Bounds on the spin states of a dimer of corner-sharing t₂g ions with nine electrons

The cluster has six orbitals and nine electrons, with model parameters in eV:
- ion A: orbitals xz, yz and xy at ε = 0; U = 2, J = 0.3
- ion B: orbitals xz, yz and xy at ε = −0.5; U = 2, J = 0.3
Each atom has Σ εᵢnᵢ + U Σ nᵢ↑nᵢ↓, plus Kanamori's (U − 5J/2)nᵢnⱼ − 2J Sᵢ·Sⱼ + J(c†ᵢ↑c†ᵢ↓cⱼ↓cⱼ↑ + h.c.) for each pair of its orbitals. The hopping −t Σσ (c†ᵢσ cⱼσ + h.c.) has t = 0.1 for A(xz)–B(xz) and A(yz)–B(yz).

E(S) is this finite model's lowest energy with total spin S, measured from 19.6 eV, the rounded minimum without hopping. Which spin is lowest, and how much of the Hilbert space does a proof need?

Bounds are rounded outwards (lower ones down, upper ones up, after a tiny safety margin that can shift even round values). Unless stated otherwise, differences and percentages come from the printed numbers, and those marked ≤ are rounded up.

Write n(s) for an atom with n electrons and spin s. The atomic multiplets used below are
- A: 3(3/2) at 3.3; 3(1/2) at 4.2 and 4.8; 4(1) at 8.1; 4(0) at 8.7 and 9.6; 5(1/2) at 14; 6(0) at 21
- B: 3(1/2) at 2.7 and 3.3; 4(1) at 6.1; 4(0) at 6.7 and 7.6; 5(1/2) at 11.5; 6(0) at 18

Sort the states of spin S into classes by the multiplet on each atom. If a state's parts have lengths xₖ, then ⟨H⟩ ≥ Σ fₖxₖ² − 2Σ τₖₗxₖxₗ, where fₖ is class k's atomic energy and τₖₗ, for l < k, is the norm of the hopping between two classes. So this comparison matrix's lowest eigenvalue bounds E(S) from below. H also conserves the parity of the electron count in each of {A(xz), B(xz)}, {A(yz), B(yz)}, A(xy) and B(xy), so each parity sector can have its own matrix, and E(S) is at least the least of their bounds. Numerically a lowest state lies in (odd, even, even, even) for S = 1/2 and (odd, odd, odd, even) for S = 3/2. There the matrix has 10 classes for S = 1/2 and three classes for S = 3/2.

class | A B | f | τ to earlier rows, S = 1/2 | τ to earlier rows, S = 3/2 | x² at the bound, S = 3/2 | true weight
1 | 4(1) 5(1/2) | 0 | – | – | 0.932 | 0.932
2 | 5(1/2) 4(1) | 0.5 | 0.0500 to 1 | 0.141 to 1 | 0.062 | 0.062
3 | 4(0) 5(1/2) | 0.6 | 0.132 to 2 | no such state | – | –
4 | 5(1/2) 4(0) | 1.1 | 0.132 to 1, 0.100 to 3 | no such state | – | –
5 | 4(0) 5(1/2) | 1.5 | 0.0707 to 2, 0.0624 to 4 | no such state | – | –
6 | 3(3/2) 6(0) | 1.7 | no such state | 0.141 to 1 | 0.006 | 0.006
7 | 5(1/2) 4(0) | 2 | 0.0707 to 1, 0.0624 to 3, 0.0333 to 5 | no such state | – | –
8 | 3(1/2) 6(0) | 2.6 | 0.0866 to 1, 0.112 to 3 | no such state | – | –
9 | 3(1/2) 6(0) | 3.2 | 0.0866 to 1, 0.0764 to 3, 0.0817 to 5 | no such state | – | –
10 | 6(0) 3(1/2) | 4.1 | 0.0866 to 2, 0.112 to 4 | no such state | – | –
11 | 6(0) 3(1/2) | 4.7 | 0.0866 to 2, 0.0764 to 4, 0.0817 to 7 | no such state | – | –

With their entries unrounded, the matrices' lowest eigenvalues are at least −0.0301 and −0.0480. Next, keep all states below a cut in f. Alone they give an upper bound. Keeping their coupling to the rest, whose own block is replaced by floors from its comparison matrix, gives a lower bound. For S = 3/2 the cuts keep 18 and 19 of 20 states. The last row is a verified diagonalization, and the others took 0.1 s in all.

method | E(1/2) | E(3/2)
classes by charge alone | ≥ −0.081 | ≥ −0.049
classes by multiplet | ≥ −0.044 | ≥ −0.049
classes by multiplet and parity | ≥ −0.031 | ≥ −0.048
cut at 1 eV | [−0.030, −0.010] | [−0.048, −0.037]
cut at 3 eV | [−0.029, −0.026] | [−0.048, −0.047]
all states | [−0.0290, −0.0289] | [−0.0480, −0.0479]

For S = 3/2 the multiplet bound in the sector shown is tight to 10⁻⁶ eV before rounding. The ground state is a quartet, and the doublet is 18.9 to 19.1 meV higher. Given its upper bound, the rows down to classes by multiplet already exclude the other spin shown.

With every hopping scaled, the bound by multiplet and parity and a numerical eigenvector give these brackets.

factor | E(1/2) | E(3/2) | width/|E(3/2)|
0.25 | [−0.00185, −0.00179] | [−0.00322, −0.00321] | –
0.5 | [−0.00739, −0.00718] | [−0.01268, −0.01267] | ≤0.08%
1.5 | [−0.0714, −0.0659] | [−0.10001, −0.09999] | ≤0.03%
2 | [−0.135, −0.118] | [−0.16351, −0.16350] | ≤0.01%